Second-order bounds on the valence population of C in CP⁺

CP⁺ has a bond of 1.55 Å, with z pointing from C to P. Ĥ is the Coulomb Hamiltonian of 8 electrons (12 more are frozen) in 8 orbitals: 5σ² 6σ² 2π⁴ of Hartree–Fock (RHF) in cc-pVTZ, and the 4 virtual combinations closest to the STO-3G space. Its rounded integrals define a finite-basis problem, not the continuum one. Energies are in Eh, with totals counted from E(RHF) = −378.033 Eh. The Fock levels are 5σ −1.275 (55% on C), 6σ −0.857 (74% on P), 2π −0.709 (58% on C), 7σ −0.349 (74% on C), 3π −0.140 (58% on P) and 8σ 0.351 (56% on P). Percentages are uncertified weights of orbitals on atoms and, below, of vectors in excitations i → a of the RHF determinant (only the largest are listed).

ψ is the lowest of 492 ¹A₁ states (in C₂v), and A is the valence population of C, the number of electrons in its atomic orbitals. Operators are projected on these states. Atomic orbitals are the valence STO-3G functions, projected on the active orbitals and Löwdin-orthogonalized. Enclose ⟨A⟩ in ψ with a width quadratic in the error of the trial states φ: configuration interaction truncated by excitation rank. A sharp floor under the second level may be used. Bounds are rounded outwards. Widths are taken from the printed bounds; other table entries, intermediate steps and diagnostics use unrounded values.

As exceptions, shares of the width and ratios quoted in the text come from the printed numbers. The bound s on the sine of φ's angle to ψ is rounded up.

The one-electron matrix of A has the rounded eigenvalues 0 (×4), 1 (×4). Filling the unrounded ones from either end with 4 pairs gives A₋ = 0 ≤ A ≤ A₊ = 8. The second ¹A₁ level (87% 2π² → 7σ²), rounded down, is β = −0.053. A verified Cholesky factorization of Ĥ − β plus a rank-one term proves that only ψ lies below it (this step needs the whole matrix, and is not timed below). Let E and a be the means in φ, r = (Ĥ − E)φ, σ = ‖r‖ and f = (A − a)φ. By Temple and Eckart, the sine of φ's angle to ψ is at most s = σ/√(σ² + (β − E)²).

For x ⊥ φ, subtracting [Ĥ, |x⟩⟨φ| − |φ⟩⟨x|] from A leaves ⟨A⟩ unchanged since ψ is an eigenstate (the hypervirial theorem). In φ, the mean becomes a′ = a − 2⟨r, x⟩ and the spread ρ = ‖f − Kx‖, where K is Ĥ − E projected off φ. Splitting ψ along and across φ then puts ⟨A⟩ between a′ ∓ 2sρ + s²(A∓ − a′ ∓ 2σ‖x‖), and solving Kx ≈ f removes the term linear in s.

CISDTQ56 has E = −0.1656 and σ = 0.008645, so s = 0.008645/√(0.008645² + 0.1126²) ≈ 0.0766. It has a = 3.9280, ‖f‖ = 0.8634 and ⟨r, f⟩ = 4.57×10⁻⁵. On f, K has mean 0.86814 and root mean square 0.94024, so the best multiple is x = (0.86814/0.94024²) f = 0.982 f, with ρ = 0.8634×√(1 − (0.86814/0.94024)²) ≈ 0.332. With x minimizing ρ among m vectors f, Kf, …:
m | ms | ρ | ‖x‖ | a′ | 2sρ | lower | upper
0 | – | 0.863 | 0 | 3.9280 | 0.132 | 3.77 | 4.09
1 | 1 | 0.332 | 0.848 | 3.9279 | 0.0507 | 3.85 | 4.01
2 | 3 | 0.131 | 1.18 | 3.9280 | 0.0201 | 3.884 | 3.973
4 | 4 | 0.0405 | 1.26 | 3.9280 | 0.00619 | 3.898 | 3.959
8 | 6 | 0.00759 | 1.28 | 3.9280 | 0.00116 | 3.903 | 3.954
16 | 10 | 0.000705 | 1.28 | 3.9280 | 0.000108 | 3.904 | 3.953
32 | 14 | 1.39×10⁻⁷ | 1.28 | 3.9280 | 2.12×10⁻⁸ | 3.904 | 3.952

At m = 8 the bounds are 3.9280 − 0.00116 − 0.00585×(3.928 + 0.022) and 3.9280 + 0.00116 + 0.00585×(4.072 + 0.022). The two terms in ρ are then 4.5% of the width, against 82% at m = 0. The last x is 55% 2π → 3π, 10% 6σ 2π² → 7σ 3π² and 7.7% 6σ → 7σ, and its largest contributions to a′ − a are −0.00014 (5σ 6σ² 2π⁴ → 7σ² 3π⁴ 8σ), 5.1×10⁻⁵ (5σ 6σ² 2π⁴ → 7σ 3π⁴ 8σ²) and −5.1×10⁻⁵ (5σ² 6σ² 2π³ → 7σ² 3π³ 8σ²).

Diagonalization gives 3.928, from which these errors are counted. Trial states that give no bound, or are all but exact, are left out. Each row uses the first m within 15% of its best width (before clipping to A's range), and the last column divides its width by 0.0174, the distance from RHF's 3.9454 to the uncertified true 3.9280 (A₋ or A₊ marks a bound no better than that):
φ | dimension | σ | s | error of a | of the last a′ | width at m = 0 | m used | lower | upper | relative width
CISD | 51 | 0.206 | 0.924 | 0.0042 | 0.0013 | 8.0 | 2 | A₋ | A₊ | 460
CISDT | 159 | 0.179 | 0.890 | −0.0019 | 0.0023 | 8.0 | 2 | A₋ | A₊ | 460
CISDTQ | 333 | 0.0720 | 0.547 | 0.0016 | −0.00021 | 4.5 | 4 | 2.6 | 5.3 | 160
CISDTQ5 | 441 | 0.0440 | 0.367 | −0.00090 | 0.00011 | 2.5 | 4 | 3.3 | 4.6 | 75
CISDTQ56 | 485 | 0.00864 | 0.0766 | 6.3×10⁻⁵ | −2.5×10⁻⁶ | 0.32 | 8 | 3.903 | 3.954 | 2.9

From CISDT to CISDTQ56, s falls 12-fold, the plain width 25-fold and the corrected one 160-fold. Every interval contains the RHF value, 3.9454, so the direction of the correlation shift is not decided. The net charge on C, 4 − ⟨A⟩, lies in [0.048, 0.096]. Of the uncertified shift, −0.0174, changes of occupation (chiefly 5σ −0.025, 6σ −0.226, 2π −0.237, 7σ +0.235 and 3π +0.236) supply 0.0716. The other −0.0890 is off-diagonal, A_pq times the density matrix, with its largest terms from 2π–3π (4×0.494×(−0.0959) ≈ −0.19) and 6σ–7σ (2×0.309×0.226 ≈ 0.14).

Changing C–P from 1.55 Å, with new orbitals, CISDTQ56 gives:
C–P | RHF | range | s | m | ρ | a′ | lower | upper
1.30 Å | 4.041 | [0, 8] | 0.034 | 16 | 0.00076 | 4.0612 | 4.0565 | 4.0658
1.80 Å | 3.851 | [0, 8] | 0.30 | 4 | 0.053 | 3.84 | 3.47 | 4.24
2.10 Å | 3.731 | [0, 8] | 0.70 | 2 | 0.12 | 3.8 | 1.7 | 6.0
2.50 Å | 3.617 | [0, 8] | 0.65 | 2 | 0.12 | 3.8 | 2.0 | 5.7